Testing second-order perturbation theory for a cosine potential between two walls

(a) A particle on 0 < θ < π, with ψ = 0 at both ends, has H = −d²/dθ² + V with V = 4 cos θ + 4 cos 3θ (ħ²/2m = 1). E₀ is its lowest energy. Let C be the energy through second order in P = V. First order is too high and the second-order term is negative, which suggests E₀ ≥ C. Prove or refute this.
(b) As in (a), with V = 6 cos θ + 4 cos 3θ.

Bounds are rounded outwards (lower ones down, upper ones up), and in the proof C is rounded towards E₀. Gaps and percentages come from the rounded numbers as printed.

(a) Writing ψ = f(θ) sin θ turns H into −∇² + V on f, where ∇²f = f″ + 2f′ cot θ, with weight sin²θ, and V gains the constant 1. With c = cos θ ∈ [−1, 1] and the constant 1 included, V = 16c³ − 8c + 1.

Without P = 16c³ − 8c the state is φ = 1, at energy 1. Averaging over the normalized measure, ⟨cⁿ⁺²⟩/⟨cⁿ⟩ = (n + 1)/(n + 4) and odd moments vanish, so ⟨c²⟩ = 1/4, ⟨c⁴⟩ = 1/8 and ⟨c⁶⟩ = 5/64. Then the first order is ⟨16c³ − 8c⟩ = 0. The correction gφ solves −∇²g = 8c − 16c³, and matching powers gives g = 8c/15 − 16c³/15. The second order is
  ⟨gP⟩ = ⟨−256c⁶/15 + 256c⁴/15 − 64c²/15⟩ = −4/3 + 32/15 − 16/15 = −4/15
so C = 1 − 4/15 = 11/15 > 0.7333.

Take f = 1 + c/2 + c²/5 − 6c³/5, so that f′ = (18c²/5 − 2c/5 − 1/2) sin θ. Averaging over the normalized measure, ⟨cⁿ⁺²⟩/⟨cⁿ⟩ = (n + 1)/(n + 4) and odd moments vanish, so ⟨c²⟩ = 1/4, ⟨c⁴⟩ = 1/8, ⟨c⁶⟩ = 5/64 and ⟨c⁸⟩ = 7/128. Then
  norm = ⟨36c⁶/25 − 12c⁵/25 − 29c⁴/25 − 11c³/5 + 13c²/20 + c + 1⟩ = 9/80 − 29/200 + 13/80 + 1 = 113/100
  kinetic = ⟨−324c⁶/25 + 72c⁵/25 + 82c⁴/5 − 82c³/25 − 369c²/100 + 2c/5 + 1/4⟩ = −81/80 + 41/20 − 369/400 + 1/4 = 73/200
  potential = ⟨576c⁹/25 − 192c⁸/25 − 752c⁷/25 − 748c⁶/25 + 96c⁵/5 + 811c⁴/25 + 43c³/5 − 147c²/20 − 7c + 1⟩ = −21/50 − 187/80 + 811/200 − 147/80 + 1 = 23/50
and E₀ ≤ (73/200 + 23/50)/(113/100) = 165/226 < 0.7301. That is less than C, so the claim is false.

A valid lower bound. For real W(θ), integrating ‖f′ + Wf‖² by parts gives H = A†A + U, with A = d/dθ + W and U = V + div W − W², where div W = W′ + 2W cot θ. As A†A ≥ 0, E₀ ≥ inf U, and a number lies under U if the difference can be written with no negative term. With W = ac² sin θ, U = a²c⁶ − a²c⁴ + (5a + 16)c³ − (2a + 8)c + 1, and inf U is largest near a = −2.17. For W = −(12c²/5) sin θ,
  div W = 24c/5 − 12c³ and W² = 144c⁴/25 − 144c⁶/25
  U = 144c⁶/25 − 144c⁴/25 + 4c³ − 16c/5 + 1
  U + 2/3 = 144c⁶/25 − 144c⁴/25 + 4c³ − 16c/5 + 5/3 = (c − 2/3)²[(c + 11/12)²[(144/25)(c − 1/4)² + 2] + (31c/25 + 1631/1200)] + (367/2025 − 32c/225) ≥ 0
so E₀ ≥ −2/3 > −0.6667.

So −0.6667 ≤ E₀ ≤ 0.7301, a gap of 16% of the zero-point energy (8.72). Numerically (uncertified) E₀ ≈ 0.72152. On the same scale the lower bound misses it by 16%, and the upper by 0.098%. C ≈ 0.73333 lies above the numerical E₀ by 0.14% of that scale.

(b) With c = cos θ ∈ [−1, 1] and the constant 1 included, V = 16c³ − 6c + 1.

Without P = 16c³ − 6c the state is φ = 1, at energy 1. Averaging over the normalized measure, ⟨cⁿ⁺²⟩/⟨cⁿ⟩ = (n + 1)/(n + 4) and odd moments vanish, so ⟨c²⟩ = 1/4, ⟨c⁴⟩ = 1/8 and ⟨c⁶⟩ = 5/64. Then the first order is ⟨16c³ − 6c⟩ = 0. The correction gφ solves −∇²g = 6c − 16c³, and matching powers gives g = −16c³/15 − 2c/15. The second order is
  ⟨gP⟩ = ⟨−256c⁶/15 + 64c⁴/15 + 4c²/5⟩ = −4/3 + 8/15 + 1/5 = −3/5
so C = 1 − 3/5 = 2/5 = 0.4.

Take f = 1 + c² − 2c³, so that f′ = (6c² − 2c) sin θ. Averaging over the normalized measure, ⟨cⁿ⁺²⟩/⟨cⁿ⟩ = (n + 1)/(n + 4) and odd moments vanish, so ⟨c²⟩ = 1/4, ⟨c⁴⟩ = 1/8, ⟨c⁶⟩ = 5/64 and ⟨c⁸⟩ = 7/128. Then
  norm = ⟨4c⁶ − 4c⁵ + c⁴ − 4c³ + 2c² + 1⟩ = 5/16 + 1/8 + 1/2 + 1 = 31/16
  kinetic = ⟨−36c⁶ + 24c⁵ + 32c⁴ − 24c³ + 4c²⟩ = −45/16 + 4 + 1 = 35/16
  potential = ⟨64c⁹ − 64c⁸ − 8c⁷ − 36c⁶ + 22c⁵ + 25c⁴ + 2c² − 6c + 1⟩ = −7/2 − 45/16 + 25/8 + 1/2 + 1 = −27/16
and E₀ ≤ (35/16 − 27/16)/(31/16) = 8/31 < 0.26. That is less than C, so the claim is false.

A valid lower bound. With W = (bc² + ac) sin θ, U = b²c⁶ + 2abc⁵ + (a² − b²)c⁴ + (−2ab + 5b + 16)c³ + (4a − a²)c² − (2b + 6)c + 1 − a, and inf U is largest near a = 1.23 and b = −2.07. For W = (5c/4 − 2c²) sin θ,
  div W = −10c³ + 5c² + 4c − 5/4 and W² = −4c⁶ + 5c⁵ + 39c⁴/16 − 5c³ + 25c²/16
  U = 4c⁶ − 5c⁵ − 39c⁴/16 + 11c³ + 55c²/16 − 2c − 1/4
  U + 9/20 = (c − 1/6)²[4(c + 5/6)²(c − 31/24)² + 4(c + 637/864)² + 2831/186624] + (c/864 + 9749/933120) ≥ 0
so E₀ ≥ −9/20 = −0.45.

So −0.45 ≤ E₀ ≤ 0.26, a gap of 7.0% of the zero-point energy (10.2). Numerically (uncertified) E₀ ≈ 0.166. On the same scale the lower bound misses it by 6.0%, and the upper by 0.92%. C = 0.4 lies above the numerical E₀ by 2.3% of that scale.